Delsarte–Yudin bounds for 57 pure states on ℂP² with the Coulomb repulsion 1/r

N = 57 pure states of a system with 3 levels act as classical particles. Unit vectors x and y have the distance r = √(1 − |⟨x,y⟩|²). The energy E sums 1/r over all 1596 pairs, and E₀ is its minimum.

Bounds are rounded outwards (lower ones down, upper ones up). Gaps come from the printed bounds, and shares of the gap are rounded so that they add up.

With t = |⟨x,y⟩|², a pair has f(t) = 1/(1 − t)^(1/2). The zonal polynomials of ℂP² are P₁ = (3t − 1)/2, P₂ = (10t² − 8t + 1)/3, P₃ = (35t³ − 45t² + 15t − 1)/4, P₄ = (126t⁴ − 224t³ + 126t² − 24t + 1)/5, P₅ = (462t⁵ − 1050t⁴ + 840t³ − 280t² + 35t − 1)/6, … By the addition theorem, each structure factor S_k = 1 + (2/57) Σ_pairs P_k(t) is a sum of squares. For h = Σ c_k P_k,
E = 1624.5 c₀ − 28.5 h(1) + Σ_pairs (f − h) + 28.5 Σ_(k≥1) c_k S_k,
so E₀ ≥ 1624.5 c₀ − 28.5 h(1) if h ≤ f and c₁, c₂, … ≥ 0.

Where should h touch f? The uniform moments are ⟨t^j⟩ = 1/3, 1/6, 1/10, 1/15, 1/21, … If S₁ to S_m vanished, a particle's 56 partners would have Σ t^j = 57⟨t^j⟩ − 1 = 18, 17/2, 47/10, 14/5, 12/7, … up to j = m. Rule m, the Gauss or Radau quadrature for these sums, puts w partners at each root t of a polynomial. As f's derivatives are nonnegative, its Hermite interpolant there is an h ≤ f. Each has c_k ≥ 0, and proves E₀ ≥ 28.5 Σ w f. The last column is the rule's own 1 + Σ w P_(m+1)(t), which no real configuration can make negative. All entries are calculated from the unrounded t and w.
m | polynomial | t (w) | f(t) | lower bound | S_(m+1)
1 | 28t − 9 | 9/28 (56) | 1.214 | 1937.4 | −9.0
2 | t(36t − 17) | 0 (17.88), 17/36 (38.12) | 1.000, 1.376 | 2005.0 | −6.0
3 | 160t² − 116t + 13 | 0.139 (33.13), 0.586 (22.87) | 1.077, 1.555 | 2030.79 | −2.1
4 | t(65t² − 55t + 9) | 0 (7.39), 0.222 (30.68), 0.624 (17.93) | 1.000, 1.134, 1.632 | 2035.60 | 0.32
At m = 5, 245t³ − 195t² + 25t + 1 has a root outside (0, 1). Rule 4 has S₆ = 4.7, S₇ = −1.3, S₈ = 0.77, S₉ = 1.0, S₁₀ = 1.6.

For an explicit h of degree 4, round the nodes to 0, 0.2, 0.2, 0.6, 0.6 (doubled where h is tangent). Calculated unrounded and shown to 5 decimals, f's divided differences are
order 0: 1, 1.11803, 1.11803, 1.58114, 1.58114
order 1: 0.59017, 0.69877, 1.15776, 1.97642
order 2: 0.54301, 1.14748, 2.04665
order 3: 1.00745, 2.24794
order 4: 2.06748
h = 1 + 0.59017t + 0.54301t(t − 0.2) + 1.00745t(t − 0.2)² + 2.06748t(t − 0.2)²(t − 0.6)
= 1 + 0.47225t + 0.71892t² − 1.06003t³ + 2.06748t⁴
= 1.30906 + 0.90433 P₁ + 0.60426 P₂ + 0.29891 P₃ + 0.08204 P₄.
Here f − h = t(t − 0.2)²(t − 0.6)² f⁽⁵⁾(ξ)/120 ≥ 0, h(1) = 3.1986 and E₀ ≥ 2035.4.

Rule 4 violates S₇ ≥ 0. Linear programs go further, with h ≤ f proved in interval arithmetic.
degree | k > 4 held at S_k ≈ 0 | nearest shells t (w) with w ≥ 0.01, uncertified | lower bound | next S_k ≤ −0.002 (k ≤ 18) | seconds
7 | 7 | 0.022 (9.69), 0.237 (28.84), 0.628 (17.47) | 2035.83 | S₈ = −0.49 | 0.03
8 | 7, 8 | 0.086 (7.65), 0.25 (26.04), 0.629 (17.22) | 2035.92 | – | 0.04

The best of 1000 numerical descents has, numerically, 15 kinds of site, with t from 4×10⁻⁵ to 0.702. Its verified energy gives 2035.92 ≤ E₀ ≤ 2036.97. Random positions average 2128.00, so the correlation energy (the amount that the upper bound saves) is 91.03. Relative to the correlation energy, the gap is 109% at degree 1, 35% at 2, 6.8% at 3, 1.5% at 4, 1.3% at 7 and 1.2% at 8.

Of the remaining gap of 1.05, Σ (f − h) supplies 58.6% (all shares are uncertified, and from unrounded values). Here the trial's pairs are assigned to the relaxed optimum's nearest shell in t:
r | partners, relaxed | partners, trial | share of gap
0.609 | 17.2 | 16.74 | 43.4%
0.866 | 26.0 | 23.47 | 14.1%
0.956 | 7.65 | 10.21 | 0.6%
1.000 | 5.09 | 5.58 | 0.5%
The S_k supply 41.4%. Forbidding P_k at degree 8 adds the last column to the relative gap. A 0 means zero within the solvers' tolerance.
k | c_k | relaxed S_k | trial S_k | share of gap | loss
1 | 0.912 | 0 | 1.3×10⁻⁵ | under 0.1% | 393%
2 | 0.622 | 0 | 0.00035 | 0.6% | 92%
3 | 0.318 | 0 | 0.0028 | 2.5% | 31%
4 | 0.0933 | 0 | 0.022 | 5.6% | 4.5%
5 | 0 | 0.65 | 1.2 | 0% | 0
6 | 0 | 3.7 | 2.5 | 0% | 0
7 | 0.0136 | 0 | 0.54 | 20.1% | 0.35%
8 | 0.00780 | 0 | 0.59 | 12.6% | 0.10%

No slack term can exceed the gap, so a ground state has every r ≥ 0.25 (by interval bounds on the last f − h; the trial's least is 0.546) and S₁ ≤ 1.05/(28.5c₁) ≤ 0.041.